A ground-state bootstrap for a spin-½ chain with XYY, XX and Z terms

Each site n ∈ ℤ has a spin ½, with Pauli matrices Xₙ, Yₙ, Zₙ, and

H = Σₙ [−XₙYₙ₊₁Yₙ₊₂ − 0.5 XₙXₙ₊₁ − 2 Zₙ].

Without a trial state, bound ⟨XₙYₙ₊₁Yₙ₊₂⟩ and the energy per site, e, in every translation-invariant ground state.

Bounds are rounded outwards (lower ones down, upper ones up). Widths and percentages come from the printed bounds.

A ground state is stationary and no local operator A can lower its energy, so ⟨[H, A]⟩ = 0 and ⟨A†[H, A]⟩ ≥ 0. Here

[H, Xₙ] = 2i(−2Yₙ + Xₙ₋₂Yₙ₋₁Zₙ + Xₙ₋₁ZₙYₙ₊₁),
[H, Yₙ] = 2i(2Xₙ − 0.5Xₙ₋₁Zₙ − 0.5ZₙXₙ₊₁ − ZₙYₙ₊₁Yₙ₊₂),
[H, Zₙ] = 2i(0.5Xₙ₋₁Yₙ + 0.5YₙXₙ₊₁ − Xₙ₋₂Yₙ₋₁Xₙ − Xₙ₋₁XₙYₙ₊₁ + YₙYₙ₊₁Yₙ₊₂).

A semidefinite program over locally translation-invariant density matrices on four spins gives only ⟨XₙYₙ₊₁Yₙ₊₂⟩ ≥ −0.708. Each line adds one equation, or the real part of one inequality, rescaled and with its strings translated to the origin. It was picked for its gain and brevity, from up to 12 violated ones tried at that step. Its value at the previous optimum and the program's new bound follow.
- A = X₁Z₂ + iY₁Z₂: ⟨4Z₁ + 2X₁X₂ + 5X₁Y₂Y₃ − Z₁X₂X₃ − 2Z₁X₂Y₃Y₄⟩ ≥ 4 (was −3.54), and now ⟨XₙYₙ₊₁Yₙ₊₂⟩ ≥ −0.028.
- A = Y₁X₂X₃: ⟨Z₁X₃ − 4X₁X₂X₃ + 4Y₁X₂Y₃ + 4Y₁Y₂X₃ − 2Z₁Z₂Z₃ − 2X₁Z₃X₄ − 2Y₁Z₃Y₄ + X₁Z₂X₃X₄⟩ = 0 (was −2.35), and now ⟨XₙYₙ₊₁Yₙ₊₂⟩ ≥ 0.039.
- A = 2X₂ + iY₂ + iZ₁Y₂: ⟨4Z₁ + 2X₁X₂ + 4Z₁Z₂ + 4X₁X₂X₃ + 13X₁Y₂Y₃ − 4Y₁X₂Y₃ + Z₁X₂X₃ + 2Z₁X₂Y₃Y₄⟩ ≥ 8 (was 6.59), and now ⟨XₙYₙ₊₁Yₙ₊₂⟩ ≥ 0.064.
- A = X₁Y₂: ⟨Z₁ − 4X₁X₂ − 2X₁Z₂ + 4Y₁Y₂ + X₁Z₂X₃ − 2X₁Y₂Z₃Y₄ + 2X₁Z₂Y₃Y₄⟩ = 0 (was −1.29), and now ⟨XₙYₙ₊₁Yₙ₊₂⟩ ≥ 0.075.

Starting afresh from ⟨XₙYₙ₊₁Yₙ₊₂⟩ ≤ 0.708:
- A = X₁ + iY₁: ⟨4Z₁ + X₁X₂ + 3X₁Y₂Y₃⟩ ≥ 4 (was 2.12), and now ⟨XₙYₙ₊₁Yₙ₊₂⟩ ≤ 0.567.
- A = Y₁X₂X₃: ⟨Z₁X₃ − 4X₁X₂X₃ + 4Y₁X₂Y₃ + 4Y₁Y₂X₃ − 2Z₁Z₂Z₃ − 2X₁Z₃X₄ − 2Y₁Z₃Y₄ + X₁Z₂X₃X₄⟩ = 0 (was 2.25), and now ⟨XₙYₙ₊₁Yₙ₊₂⟩ ≤ 0.486.
- A = Y₁Z₂X₃: ⟨Y₁Y₂ + 4X₁Z₂X₃ − 4Y₁Z₂Y₃ − 2Z₁X₂Z₃ − 2X₁X₃X₄ − X₁Z₂Z₃X₄⟩ = 0 (was −1.17), and now ⟨XₙYₙ₊₁Yₙ₊₂⟩ ≤ 0.467.
- A = Z₁Y₂: ⟨2X₁X₂ − 4Z₁X₂ − 2Y₁Y₃ − X₁Y₂Y₃ + Z₁Z₂X₃ + 2X₁Y₂X₃Y₄ + 2Z₁Z₂Y₃Y₄⟩ = 0 (was −0.55), and now ⟨XₙYₙ₊₁Yₙ₊₂⟩ ≤ 0.454.

Starting afresh from e ≤ 2.118:
- A = Y₁X₂ + iY₁Y₂: ⟨8Z₁ + 2X₁X₂ − 4Z₁Z₂ − X₁X₂Z₃ + 3X₁Y₂Y₃⟩ ≥ 4 (was −12.21), and now e ≤ 0.039.
- A = 2X₂ + 2iY₂ + Z₁X₂: ⟨10Z₁ + 5X₁X₂ + 2Y₁Y₂ + 8Z₁Z₂ + 13X₁Y₂Y₃⟩ ≥ 16 (was −8.27), and now e ≤ −1.433.
- A = X₁ + iY₁: ⟨4Z₁ + X₁X₂ + 3X₁Y₂Y₃⟩ ≥ 4 (was 3.49), and now e ≤ −1.716.

The state may be averaged over complex conjugation and over the Pauli strings that commute with H, which settles many equations. With the remaining ones that fit the window (for single strings A within it), and the inequalities of all A on k adjacent spins, the bounds are as follows. Widths are those of e, relative to the estimate |e| ≈ 2.11408 from the trial state below.

spins | k | equations | ⟨XₙYₙ₊₁Yₙ₊₂⟩ | e | width / |e| | time
3 | 1 | 2 | −0.012 to 0.949 | −2.268 to −1.575 | 33% | 0.08 s
4 | 2 | 8 | 0.112 to 0.275 | −2.121 to −1.972 | 7.0% | 0.2 s
5 | 3 | 32 | 0.155 to 0.168 | −2.1152 to −2.092 | 1.1% | 2 s
6 | 3 | 129 | 0.1584 to 0.1639 | −2.1152 to −2.095 | 0.96% | 36 s

A matrix-product state of bond dimension 16 has ⟨XₙYₙ₊₁Yₙ₊₂⟩ = 0.1601 and proves e ≤ −2.11408. On five spins:

conditions | ⟨XₙYₙ₊₁Yₙ₊₂⟩
equations only | −0.449 to 0.448
equations, k = 1 | 0.106 to 0.234
equations, k = 2 | 0.136 to 0.187
equations, k = 3 | 0.155 to 0.168
e ≤ −2.11408 only | 0.146 to 0.182
equations, k = 3, e ≤ −2.11408 | 0.1592 to 0.1640

The interval from commutators, of width 0.013, is 2.8 times narrower than the one from the trial energy, of width 0.036. On five spins positivity alone gives e ≥ −2.1152, and commutators add nothing to these digits. Without a trial state, the best bounds are 0.1584 ≤ ⟨XₙYₙ₊₁Yₙ₊₂⟩ ≤ 0.1639 and −2.1152 ≤ e ≤ −2.095. They come from the first table's row for six spins. The programs' certificates are not printed.